Sums of squares for a spin-½ chain of period two with XXZ, YZY, XZ and ZX terms

Each cell n ∈ ℤ has two spins ½, with Pauli matrices (Xₙ, Yₙ, Zₙ) and (X′ₙ, Y′ₙ, Z′ₙ), and

H = Σₙ [XₙX′ₙZₙ₊₁ + 0.5 YₙZ′ₙYₙ₊₁ − X′ₙZₙ₊₁ − 1.5 Z′ₙXₙ₊₁].

Bound the ground-state energy per cell, e, by writing H as a constant plus squares.

Bounds are rounded outwards (lower ones down, upper ones up), but values after ≈ are rounded to the nearest. Gaps come from the printed numbers, unless stated otherwise.

Term by term, e ≥ −4. Anticommuting terms do better: (−X′₁Z₂ + X₂X′₂Z₃)² = 2 and (0.5Y₁Z′₁Y₂ − 1.5Z′₁X₂)² = 2.5, so e ≥ −√2 − √2.5 ≥ −2.996.

A square A†A has a nonnegative mean, and a Pauli string's lies in [−1, 1]. Write ≃ for equality once summed over translates.
A = 12 + 2X₂ − 8X′₁Z₂ + 3X₁X′₁Z₂ + 5X₂X′₂Z₃ + 4Y₂Z′₂Y₃ has A†A = 262 − 48X₁ + 48X₂ − 192X′₁Z₂ + 20X′₂Z₃ + 72X₁X′₁Z₂ + 120X₂X′₂Z₃ + 96Y₂Z′₂Y₃ ≃ 262 − 172X′₁Z₂ + 192X₁X′₁Z₂ + 96Y₁Z′₁Y₂.
The summand of H is then ≃ (1/192) A†A − 131/96 − (5/48) X′₁Z₂ − (3/2) Z′₁X₂, so e ≥ −131/96 − 5/48 − 3/2 = −95/32 ≈ −2.9688.

A better choice:
B = 9 − 9Z′₁X₂ + Y₁Z′₁Y₂ + Y₂Z′₂Y₃ has B†B = 164 − 162Z′₁X₂ + 18Y₁Z′₁Y₂ + 18Y₂Z′₂Y₃ + 2Y₁Z′₁Z′₂Y₃ ≃ 164 − 162Z′₁X₂ + 36Y₁Z′₁Y₂ + 2Y₁Z′₁Z′₂Y₃.
C = 9 + X₂ − 6X′₁Z₂ + 2X₁X′₁Z₂ + 4X₂X′₂Z₃ + Y₂Z′₂Y₃ has C†C = 139 − 24X₁ + 18X₂ − 108X′₁Z₂ + 8X′₂Z₃ + 36X₁X′₁Z₂ + 72X₂X′₂Z₃ + 18Y₂Z′₂Y₃ ≃ 139 − 6X₁ − 100X′₁Z₂ + 108X₁X′₁Z₂ + 18Y₁Z′₁Y₂.
The summand of H is then ≃ (1/108) B†B + (1/108) C†C − 101/36 + (1/18) X₁ − (2/27) X′₁Z₂ − (1/54) Y₁Z′₁Z′₂Y₃, so e ≥ −101/36 − 1/18 − 2/27 − 1/54 = −319/108 ≈ −2.9537.

Matrix-product states of bond dimension χ give e ≤ −2.834 (χ = 2), −2.8612 (χ = 4) and −2.8614 (χ = 8 to 32). From its unrounded means, the best has ⟨B†B⟩ = 0.105 and ⟨C†C⟩ = 3.4723. With their weights these contribute 0.0010 + 0.0322 = 0.0332 to its excess of about 0.0923 over −319/108, and the leftover strings the rest. The best product state found has −1.7500, which puts the correlation energy at about 1.1114. Gaps to −2.8614 below are fractions of that.

A semidefinite program finds the best squares built from all strings, of limited length, in a window of sites (ordered 1, 1′, 2, …), with leftover terms of H bounded by their size:

most factors | most sites spanned | window | strings | e ≥ | gap | time
1 | 1 | 4 | 13 | −4 | 102% | 0.02 s
1 | 1 | 12 | 37 | −4 | 102% | 0.02 s
2 | 2 | 4 | 40 | −3.113 | 23% | 0.03 s
2 | 2 | 10 | 112 | −2.904 | 3.8% | 0.2 s
2 | 3 | 6 | 100 | −2.896 | 3.1% | 0.1 s
3 | 3 | 4 | 112 | −2.9684 | 9.6% | 0.08 s
3 | 3 | 6 | 208 | −2.86811 | 0.60% | 1 s
2 | 3 | 10 | 184 | −2.887 | 2.3% | 1 s
3 | 4 | 6 | 397 | −2.8650 | 0.32% | 5 s

So −2.8650 ≤ e ≤ −2.8614. The lower bound comes from the row (3, 4, 6), by a separate certificate that is not printed. The row (2, 3, 6) falls from −2.896 to −2.899 when the squares may not use Yₙ anywhere, −2.898 without Z′ₙZₙ₊₁, −2.898 without Y′ₙ, −2.898 without Zₙ, −2.898 without Z′ₙYₙ₊₁, −2.898 without X′ₙYₙ₊₁ and −2.897 without Y′ₙZₙ₊₁. Dropping X′ₙZₙ₊₁ alone widens its unrounded gap by under 2%. Other strings, which it uses no more than these, were not tested.

uncertified mean | best row's optimum | trial state
XₙX′ₙZₙ₊₁ | −0.515 | −0.505
YₙZ′ₙYₙ₊₁ | −0.098 | −0.097
X′ₙZₙ₊₁ | 0.815 | 0.822
Z′ₙXₙ₊₁ | 0.990 | 0.990
Xₙ | −0.501 | −0.502
YₙZ′ₙZ′ₙ₊₁Yₙ₊₂ | 0.020 | 0.014